Is there a complete gap above band 4 of an orthorhombic lattice with space group Pnma?

An atom in the infinite continuum has H = −∇² + V with

V = −1.5 sin y sin z − 2 cos x cos z + 2 sin x sin y cos z.

The coordinates are the phases bᵢ·r of the cell's reciprocal basis, so ∇² = ∂x² + 0.75∂y² + 1.25∂z², with energies in units of ħ²b₁²/2m. Reciprocal vectors G = (h, j, l) have integer entries, and |G|² = h² + 0.75j² + 1.25l². Bound Δ = min E₅(k) − max E₄(k), over the whole Brillouin zone of the primitive cell.

Bounds are rounded outwards (lower ones down, upper ones up), and squared distances are rounded up. Percentages and bounds on Δ come from the printed numbers, unless marked “before rounding” or “by slope”.

Term by term V ≥ −(1.5×1 + 2×1 + 2×1) = −5.5, and subdividing the cell proves V ≥ v = −3.21. Treated as separate oscillators (uncertified), the wells give Δ ≈ 1.7.

well at (in units of π) | per primitive cell | V | curvatures κ | quanta √(2κ) | lowest level
(3/4, 1/2, 0.84) | 4 | −3.20 | 1.46, 2.50, 4.00 | 1.71, 2.24, 2.83 | 0.19

Symmetry and time reversal leave 1/8 of the zone, a polyhedron with corners Γ = (0, 0, 0), Y = (0, 1/2, 0), X = (1/2, 0, 0), Z = (0, 0, 1/2), S = (1/2, 1/2, 0), T = (0, 1/2, 1/2), U = (1/2, 0, 1/2) and R = (1/2, 1/2, 1/2), where |k|² ≤ 3/4. Plane waves up to a cutoff give upper bounds. On the rest H(k) ≥ d(G) = (|G| − |k|max)² − 3.21. If every d exceeds 0.9, subtracting Σ V|G⟩⟨G|V/(d − 0.9) over them (Schur) gives a lower matrix, whose levels below 0.9 are lower bounds at every k. Where a coarse search puts the edges, the two matrices give:

G² up to | waves | least d | E₄ at Γ | E₅ at Γ
3 | 29 | (√4 − 0.866)² − 3.21 ≈ −1.9 | ≤ 0.254, no lower bound | ≤ 0.370, no lower bound
6 | 73 | (√6.75 − 0.866)² − 3.21 ≈ −0.2 | ≤ 0.055, no lower bound | ≤ 0.244, no lower bound
10.25 | 145 | (√10.75 − 0.866)² − 3.21 ≈ 2.6 | [−0.002, 0.011] | [0.214, 0.227]
16 | 287 | (√16.75 − 0.866)² − 3.21 ≈ 7.2 | [0.00743, 0.00769] | [0.22384, 0.22396]

With 287 waves, the symmetry points and corners (not all listed) show that Δ ≤ 0.224 − 0.007 = 0.217:

k | levels for V = 0 | lower bands, roughly | E₄ | E₅
Γ | 0, 3/4 (×2), 1 (×2) | −0.76, −0.34, −0.30 | [0.007, 0.008] | [0.223, 0.224]
Y | 3/16 (×2), 19/16 (×4) | −0.61, −0.61, −0.17 | [−0.172, −0.171] | [0.646, 0.648]
X | 1/4 (×2), 1 (×4) | −0.59, −0.59, −0.18 | [−0.181, −0.179] | [0.397, 0.399]
Z | 5/16 (×2), 17/16 (×4) | −0.61, −0.61, −0.08 | [−0.085, −0.084] | [0.416, 0.417]
S | 7/16 (×4), 27/16 (×8) | −0.44, −0.44, −0.44 | [−0.440, −0.439] | [0.845, 0.847]

In between, use that H(k) − |k|² is affine in k. Cut the domain into six cells and freeze the four lowest states of each centre. Their top Ritz value is at least E₄ and convex in k, so the corners prove E₄ ≤ 0.401:

corners | top Ritz value there
Γ, Z, T, R | 0.401, 0.061, −0.138, −0.133
Γ, Z, U, R | 0.386, 0.103, −0.052, −0.155
Γ, Y, T, R | 0.345, −0.019, −0.092, −0.095
Γ, Y, S, R | 0.356, 0.001, −0.287, −0.104
Γ, X, U, R | 0.373, −0.012, −0.035, −0.131
Γ, X, S, R | 0.392, −0.042, −0.322, −0.125

For E₅, cut the domain afresh, and in each cell add to the lower matrix a large multiple of the projector on the centre's four lowest states. That has rank four, so the least eigenvalue μ is still at most E₅. For any point c, μ − |k − c|² is concave in k, so its least value at the corners bounds the whole cell. With rounded entries this gives E₅ ≥ 0.022:

corners | μ there | c | squared distance to c | least difference
Γ, Z, T, R | 0.111, 0.311, 0.594, 0.482 | (0.13, 0.13, 0.13) | 0.051, 0.201, 0.291, 0.411 | 0.060
Γ, Z, U, R | 0.182, 0.378, 0.398, 0.476 | (0.15, 0.15, 0.15) | 0.068, 0.193, 0.293, 0.368 | 0.105
Γ, Y, T, R | 0.067, 0.581, 0.604, 0.469 | (0.12, 0.12, 0.12) | 0.044, 0.141, 0.304, 0.434 | 0.023
Γ, Y, S, R | 0.072, 0.504, 0.763, 0.479 | (0.11, 0.11, 0.11) | 0.037, 0.142, 0.282, 0.457 | 0.022
Γ, X, U, R | 0.185, 0.361, 0.400, 0.465 | (0.16, 0.16, 0.16) | 0.077, 0.167, 0.280, 0.347 | 0.108
Γ, X, S, R | 0.122, 0.295, 0.764, 0.482 | (0.13, 0.13, 0.13) | 0.051, 0.171, 0.261, 0.411 | 0.071

Conversely, E₄ ≥ 0.00743 at Γ and E₅ ≤ 0.22396 there too, so Δ ≤ 0.21653. The slack is the distance to that, as a share of its size. Now bisect the worst cell repeatedly, each half keeping its parent's bound if that is better. Here the corner values and distances aren't rounded. For comparison, the last column uses only that √(E + 3.21) has slope at most 1 in k, with at least as many cells.

cells | max E₄ ≤ | min E₅ ≥ | Δ ≥ | slack | time | Δ ≥, by slope
6 + 6 | 0.401 | 0.027 | −0.374 | 273% | 0.4 s | −3.127
8 + 8 | 0.386 | 0.063 | −0.323 | 249% | 0.6 s | −2.931
40 + 40 | 0.069 | 0.209 | 0.140 | 35% | 4.3 s | −1.402
200 + 200 | 0.0085 | 0.2238 | 0.2153 | 0.57% | 21 s | −0.632
800 + 200 | 0.00769 | 0.22383 | 0.21614 | 0.18% | 34 s | −0.232

So 0.21614 ≤ Δ ≤ 0.21653, and the gap is complete. Before rounding, the cutoff's uncertainty in the two levels behind the upper bound makes up nearly all of this interval. Discarding the cells whose bounds rule them out puts the maximum within 0.26 of Γ and the minimum within 0.17 of Γ, up to symmetry. The oscillator estimate is about 7.9 times the gap.

The same proof at other depths gives:

V scaled by | max E₄ | min E₅ | Δ
0.25 | [1.040, 1.053] | [0.814, 0.825] | [−0.239, −0.215]
0.5 | [0.749, 0.775] | [0.703, 0.715] | [−0.072, −0.034]
0.75 | [0.419, 0.427] | [0.442, 0.443] | [0.015, 0.024]
1 | [0.00743, 0.00769] | [0.22383, 0.22396] | [0.21614, 0.21653]

The gap opens between 0.5 and 0.75 times this depth.